Ising model on the maple-leaf lattice, with J₁, J₁′, J₁″, J₂, J₃′ and h

The infinite maple-leaf lattice consists of the integer points (x, y) with x + 3y not divisible by 7, with metric R² = x² + xy + y². Each site has a spin σ = ±1, and H = Σ J σᵢσⱼ − Σ h σᵢ, counting each pair once, with couplings labelled by symmetry class.

class | R² | example | pairs per site
1 | 1 | (1,0) to (2,0) | 1
1′ | 1 | (1,0) to (0,1) | 1
1″ | 1 | (0,1) to (1,1) | 1/2
2 | 3 | (−1,0) to (0,1) | 1
3′ | 4 | (0,1) to (2,1) | 1

Bound the ground-state energy per site, E₀, for (J₁, J₁′, J₁″, J₂, J₃′, h) = (4, −3, 2, −1, 1, 4), (10, 4, 3, 2, 1, 1), (4, 4, 4, 2, 1, 15), (−5, 5, 5, 2, 2, 2), (5, 1, −3, 2, −2, 1) and (−10, 4, −3, 4, 6, 18).

With spatial averages M = ⟨σ⟩ and C = ⟨σᵢσⱼ⟩, the energy per site is E = J₁C₁ + J₁′C₁′ + (1/2)J₁″C₁″ + J₂C₂ + J₃′C₃′ − hM. An inequality that holds in every state of a small cluster can be averaged over all the cluster's symmetry images. That makes it a linear constraint on these moments in any configuration, periodic or not. Below, a, b, c, … are the values on a cluster's sites, in order, and brackets give the classes of their pairs. Each step adds a constraint that the last optimum violates, and minimizes E again. The steps were picked from a wider search, with the final certificate known.

For (4, −3, 2, −1, 1, 4), E = −4M + 4C₁ − 3C₁′ + C₁″ − C₂ + C₃′. Term by term, E ≥ −14 at the moments (M, C₁, C₁′, C₁″, C₂, C₃′) = (1, −1, 1, −1, 1, −1).
On the pair a (1,0), b (2,0) [in class 1], L₁ = ⟨(1−a)(1−b)⟩ = 1 − 2M + C₁ ≥ 0. It was −2 at the last optimum; now linear programming gives E ≥ −10 at (0, −1, 1, −1, 1, −1).
On the equilateral triangle a (1,0), b (2,0), c (1,1) [all pairs in class 1], ⟨(a+b+c)²⟩ = 3 + 6C₁ ≥ 1, as the sum is odd, so L₂ = 1 + 3C₁ ≥ 0. It was −2; now E ≥ −26/3 at (1/3, −1/3, 1, −1, 1, −1).
On (0,1), (2,1) [in class 3′], L₃ = ⟨(1−a)(1−b)⟩ = 1 − 2M + C₃′ ≥ 0. It was −2/3; now E ≥ −8 at (1/3, −1/3, 1, −1, 1, −1/3).
On (0,1), (1,1) [in class 1″], L₄ = ⟨(1−a)(1−b)⟩ = 1 − 2M + C₁″ ≥ 0. It was −2/3; now E ≥ −22/3 at (1/3, −1/3, 1, −1/3, 1, −1/3).
The certificate is E + 22/3 = (4/3)L₂ + L₃ + L₄ + 3(1 − C₁′) + (1 − C₂), in which no term is negative. From above, a search of periodic cells suggests σ = −1 only where x − 4y ≡ 1, 4, 5, 16, 17, 20 mod 21 (18-site cell). Per cell 12 of 18, 0 of 18, 6 of 9, 0 of 18 and 12 of 18 pairs are antiparallel, which matches the optimum, so E₀ = −22/3.
Relative to the ordering energy (a uniformly random configuration’s energy minus this one’s), 22/3, the gap went 91%, 36%, 18%, 9.1%, 0, and dropping one constraint reopens it to 36% (L₂), 9.1% (L₃) or 9.1% (L₄). For general couplings the multipliers are (h − J₁″ − 2J₃′)/2 on L₁, (2J₁ + J₁″ + 2J₃′ − h)/6 on L₂, J₃′ on L₃, J₁″/2 on L₄, −J₁′ on (1 − C₁′) and −J₂ on (1 − C₂). Varying h alone, the proof holds for 4 ≤ h ≤ 12. Above 12 the structure is beaten by σ = +1 everywhere, with moments (1, 1, 1, 1, 1, 1).

For (10, 4, 3, 2, 1, 1), E = −M + 10C₁ + 4C₁′ + (3/2)C₁″ + 2C₂ + C₃′. With L₁ to L₄, E ≥ −71/6 at (0, −1/3, −1, −1, −1, −1).
On (1,0), (−1,1), (0,1) [ac, bc in class 1′; ab in 2], (a+b+c)² ≥ 1 gives L₅ = 1 + 2C₁′ + C₂ ≥ 0. It was −2; now E ≥ −47/6 at (0, −1/3, −1, −1, 1, −1).
On (2,−1), (0,1), (2,1) [all pairs in class 3′], (a+b+c)² ≥ 1 gives L₆ = 1 + 3C₃′ ≥ 0. It was −2; now E ≥ −43/6 at (0, −1/3, −1, −1, 1, −1/3).
On (1,0), (0,1), (1,1) [ac in 1; ab in 1′; bc in 1″], (a+b+c)² ≥ 1 gives L₇ = 1 + C₁ + C₁′ + C₁″ ≥ 0. It was −4/3; now E ≥ −41/6 at (1/6, −1/3, 0, −2/3, −1, −1/3).
On (1,−1), (−1,0), (0,1) [all pairs in class 2], (a+b+c)² ≥ 1 gives L₈ = 1 + 3C₂ ≥ 0. It was −2; now E ≥ −13/2 at (1/3, −1/3, −1/3, −1/3, −1/3, −1/3).
On a (1,0), b (−1,1), c (0,1), d (1,1) [ad in 1; ac, bc in 1′; cd in 1″; ab in 2; bd in 3′], ⟨(a+b+c+d−1)²⟩ = 5 − 8M + 2C₁ + 4C₁′ + 2C₁″ + 2C₂ + 2C₃′ ≥ 1, so L₉ = 2 − 4M + C₁ + 2C₁′ + C₁″ + C₂ + C₃′ ≥ 0. It was −4/3; now E ≥ −37/6 at (0, −1/3, −1/3, −1/3, −1/3, −1/3).
The certificate is E + 37/6 = (17/6)L₂ + (9/8)L₅ + (1/4)L₆ + (5/4)L₇ + (5/24)L₈ + (1/4)L₉. Take σ = −1 only where 2x − y ≡ 1, 4, 5, 9, 10, 13 mod 14 (12-site cell). Per cell 8 of 12, 8 of 12, 4 of 6, 8 of 12 and 8 of 12 pairs are antiparallel, which matches the optimum, so E₀ = −37/6.
Relative to the ordering energy, 37/6, the gap went 92%, 27%, 16%, 11%, 5.4%, 0, and dropping one constraint reopens it to 92% (L₂), 24% (L₅), 8.1% (L₆), 14% (L₇), 6.8% (L₈) or 5.4% (L₉). As C₁′ = −1/3 + (1/2)L₅ − (1/6)L₈, any configuration within ε of E₀ has −1/3 − (4/5)ε ≤ C₁′ ≤ −1/3 + (4/9)ε.

For (4, 4, 4, 2, 1, 15), E = −15M + 4C₁ + 4C₁′ + 2C₁″ + 2C₂ + C₃′. With L₁ to L₉, E ≥ −10 at (1, 1, −1, 1, 1, 1).
On (1,0), (0,1) [in class 1′], L₁₀ = ⟨(1−a)(1−b)⟩ = 1 − 2M + C₁′ ≥ 0. It was −2; now E ≥ −8 at (1/3, −1/3, −1/3, −1/3, −1/3, 1).
On a (2,−1), b (1,0), c (2,0), d (0,1), e (1,1), f (2,1) [bc, be, ce in 1; ac, bd, ef in 1′; ab, cf, de in 1″; ae, bf, cd in a further class 2′, with R² = 3; ad, af, df in 3′], ⟨(a+2b+c+d+e−f−2)²⟩ = 13 − 20M + 10C₁ + 4C₁′ + 4C₁″ − 2C₃′ ≥ 1, so L₁₁ = 6 − 10M + 5C₁ + 2C₁′ + 2C₁″ − C₃′ ≥ 0. It was −4/3; now E ≥ −71/9 at (4/9, −1/9, −1/9, −1/9, −1/3, 5/9).
On (−1,0), (0,1) [in class 2], L₁₂ = ⟨(1−a)(1−b)⟩ = 1 − 2M + C₂ ≥ 0. It was −2/9; now E ≥ −54/7 at (3/7, −1/7, −1/7, −1/7, −1/7, 3/7).
The certificate is E + 54/7 = (12/7)L₁ + (5/14)L₄ + (17/14)L₉ + (8/7)L₁₀ + (3/14)L₁₁ + (11/14)L₁₂. Take σ = −1 only at (2,−2), (4,−2), (−2,−1), (0,−1), (2,0), (−2,1), (0,1), (3,1), (−1,3), (2,3), (4,3), (0,4), with periods (7,0), (0,7) (42-site cell). Per cell 24 of 42, 24 of 42, 12 of 21, 24 of 42 and 12 of 42 pairs are antiparallel, which matches the optimum, so E₀ = −54/7.
Relative to the ordering energy, 54/7, the gap went 30%, 3.7%, 2.3%, 0, and dropping one constraint reopens it to 5.9% (L₁), 3.7% (L₄), 21% (L₉), 30% (L₁₀), 3.7% (L₁₁) or 2.3% (L₁₂). The simpler choice of σ = −1 only at (0,−1), (2,0), (0,1), (3,1), (5,1), (0,4), with periods (6,−2), (2,4) (24-site cell) has moments (1/2, 0, 0, 0, 0, 0), so the certificate's nonzero term is L₁₁ = 1, and it lies (3/14)·1 = 3/14 above the lower bound.

For (−5, 5, 5, 2, 2, 2), E = −2M − 5C₁ + 5C₁′ + (5/2)C₁″ + 2C₂ + 2C₃′. With L₁ to L₁₂, E ≥ −67/6 at (0, 1, −1, −1, 1, −1/3).
On (0,1), (2,1), (0,2) [ac in 1; bc in 2; ab in 3′], (a+b−c)² ≥ 1 gives L₁₃ = 1 − C₁ − C₂ + C₃′ ≥ 0. It was −4/3; now E ≥ −21/2 at (0, 1, −1/3, −1, −1/3, −1/3).
On the sites of L₇, (b+c−a)² ≥ 1 gives L₁₄ = 1 − C₁ − C₁′ + C₁″ ≥ 0. It was −2/3; now E ≥ −19/2 at (1/3, 1, −1/3, −1/3, −1/3, −1/3).
On a (2,−1), b (1,0), c (2,0), d (0,1), e (2,1) [bc in 1; ac, bd in 1′; ab, ce in 1″; be, cd in 2′; ad, ae, de in 3′], ⟨(a+2b−c+2d+e−2)²⟩ = 15 − 20M − 4C₁ + 6C₁′ + 2C₁″ + 10C₃′ ≥ 1, so L₁₅ = 7 − 10M − 2C₁ + 3C₁′ + C₁″ + 5C₃′ ≥ 0. It was −4/3; now E ≥ −205/22 at (3/11, 1, −5/11, −5/11, −1/11, −1/11).
On a (2,−1), b (1,0), c (2,0), d (0,1), e (2,1), add these lines, whose means follow the arrows:
  −(a + c + d + e) → −4M
  −bc → −C₁
  ac + bd → 2C₁′
  ce → C₁″
  ad + ae + de → 3C₃′
Over 2⁵ states the least sum is −3, so L₁₆ = 3 − 4M − C₁ + 2C₁′ + C₁″ + 3C₃′ ≥ 0. It was −8/11; now E ≥ −91/10 at (1/5, 1, −3/5, −3/5, 1/5, 1/5).
The certificate is E + 91/10 = (2/5)L₄ + (31/10)L₅ + (11/10)L₁₃ + (9/5)L₁₄ + (3/10)L₁₆ + (9/5)(1 − C₁). Take σ = −1 only at (0,−2), (1,−2), (3,−2), (0,−1), (−6,0), (−5,0), (−3,0), (3,0), (5,0), (6,0), (0,1), (2,1), (3,1), (5,1), (6,1), (−3,2), (−1,2), (0,2), (5,2), (1,3), (0,4), (1,4), (0,5), (1,5), with periods (9,−3), (3,6) (54-site cell). Per cell 0 of 54, 40 of 54, 20 of 27, 28 of 54 and 28 of 54 pairs are antiparallel, and the moments are (1/9, 1, −13/27, −13/27, −1/27, −1/27), so −91/10 ≤ E₀ ≤ −485/54. The gap, (2/5)·(8/27) = 16/135, comes from L₄ = 8/27. The search did not close it.
Relative to the ordering energy, 485/54, the gap went 24%, 17%, 5.8%, 3.7%, 1.3%, and dropping one constraint widens it to 43% (L₅), 13% (L₁₃), 13% (L₁₄) or 3.7% (L₁₆). Dropping just L₄ costs nothing. The simpler choice of σ = −1 only where 2x − y ≡ 1, 2, 4, 10, 12, 13 mod 14 (12-site cell) has moments (0, 1, −1/3, −1/3, −1/3, −1/3), so the certificate's nonzero term is L₄ = 2/3, and it lies (2/5)·(2/3) = 4/15 above the lower bound.

For (5, 1, −3, 2, −2, 1), E = −M + 5C₁ + C₁′ − (3/2)C₁″ + 2C₂ − 2C₃′. With L₁ to L₁₆, E ≥ −13/2 at (1/3, −1/3, −1/3, 1, −1/3, 1).
On (0,1), (1,1), (2,1) [bc in 1′; ab in 1″; ac in 3′], (b+c−a)² ≥ 1 gives L₁₇ = 1 + C₁′ − C₁″ − C₃′ ≥ 0. It was −4/3; now E ≥ −31/6 at (1/3, −1/3, 1, 1, −1/3, 1).
On the sites of L₅, (a+b−c)² ≥ 1 gives L₁₈ = 1 − 2C₁′ + C₂ ≥ 0. It was −4/3; now E ≥ −29/6 at (1/3, −1/3, 1/3, 1/3, −1/3, 1).
On a (1,0), b (2,0), c (0,1), d (1,1), e (2,1) [ab, ad, bd in 1; ac, de in 1′; be, cd in 1″; ae, bc in 2′; ce in 3′], ⟨(2a+b−2c+2d+e−1)²⟩ = 15 − 8M + 16C₁ − 4C₁′ − 6C₁″ − 4C₃′ ≥ 1, so L₁₉ = 7 − 4M + 8C₁ − 2C₁′ − 3C₁″ − 2C₃′ ≥ 0. It was −2/3; now E ≥ −143/30 at (1/3, −1/3, 1/5, 1/5, −1/3, 1).
On a (1,0), b (2,0), c (0,1), d (1,1), e (2,1), add:
  e − (a + b + d) → −2M
  ab + ad + bd → 3C₁
  −(ac + de) → −2C₁′
  −be → −C₁″
  −ce → −C₃′
Over 2⁵ states the least sum is −3, so L₂₀ = 3 − 2M + 3C₁ − 2C₁′ − C₁″ − C₃′ ≥ 0. It was −4/15; now E ≥ −85/18 at (1/3, −1/3, 1/9, 1/9, −1/3, 1).
The certificate is E + 85/18 = (1/3)L₁ + (25/18)L₂ + (2/3)L₈ + (4/3)L₁₇ + (1/6)L₂₀ + (1/2)(1 − C₃′). Take σ = −1 only where x − 4y ≡ 1, 6, 9, 11, 17, 19 mod 21 (18-site cell). Per cell 12 of 18, 8 of 18, 4 of 9, 12 of 18 and 0 of 18 pairs are antiparallel, which matches the optimum, so E₀ = −85/18.
Relative to the ordering energy, 85/18, the gap went 38%, 9.4%, 2.4%, 0.94%, 0, and dropping one constraint reopens it to 46% (L₂), 20% (L₈), 31% (L₁₇) or 0.94% (L₂₀). Dropping just L₁ costs nothing. For general couplings the multipliers are (2J₁′ + J₁″ + 3h)/6 on L₁, (6J₁ + 4J₁′ + 2J₁″ − 3h)/18 on L₂, J₂/3 on L₈, (J₁′ − J₁″)/3 on L₁₇, (−2J₁′ − J₁″)/6 on L₂₀ and (J₁″ − 2J₃′)/2 on (1 − C₃′). Varying J₂ alone, the proof holds for J₂ ≥ 0.

For (−10, 4, −3, 4, 6, 18), E = −18M − 10C₁ + 4C₁′ − (3/2)C₁″ + 4C₂ + 6C₃′. With L₁ to L₂₀, E ≥ −133/6 at (1/3, 1, −1/3, 1, −1/3, −1/3).
On the sites of L₇, (a+b−c)² ≥ 1 gives L₂₁ = 1 − C₁ + C₁′ − C₁″ ≥ 0. It was −4/3; now E ≥ −343/18 at (1/3, 1, 1/9, 1/9, −1/3, −1/3).
The certificate is E + 343/18 = (7/2)L₃ + (1/18)L₈ + (23/6)L₁₂ + (5/6)L₁₆ + (7/3)L₂₁ + (41/6)(1 − C₁). Take σ = −1 only where x − 4y ≡ 1, 2, 12, 13, 17, 18 mod 21 (18-site cell). Per cell 0 of 18, 8 of 18, 4 of 9, 12 of 18 and 12 of 18 pairs are antiparallel, which matches the optimum, so E₀ = −343/18.
Relative to the ordering energy, 343/18, the gap went 16%, 0, and dropping one constraint reopens it to 7.6% (L₁₂), 1.5% (L₁₆) or 16% (L₂₁). Dropping just L₃ or L₈ costs nothing. As C₁′ = 1/9 − L₃ − (1/9)L₈ + (1/3)L₁₂ + (1/3)L₁₆ + (1/3)L₂₁ − (2/3)(1 − C₁), any configuration within ε of E₀ has 1/9 − 2ε ≤ C₁′ ≤ 1/9 + (2/5)ε.

The searches whose results were kept took 0.3 s.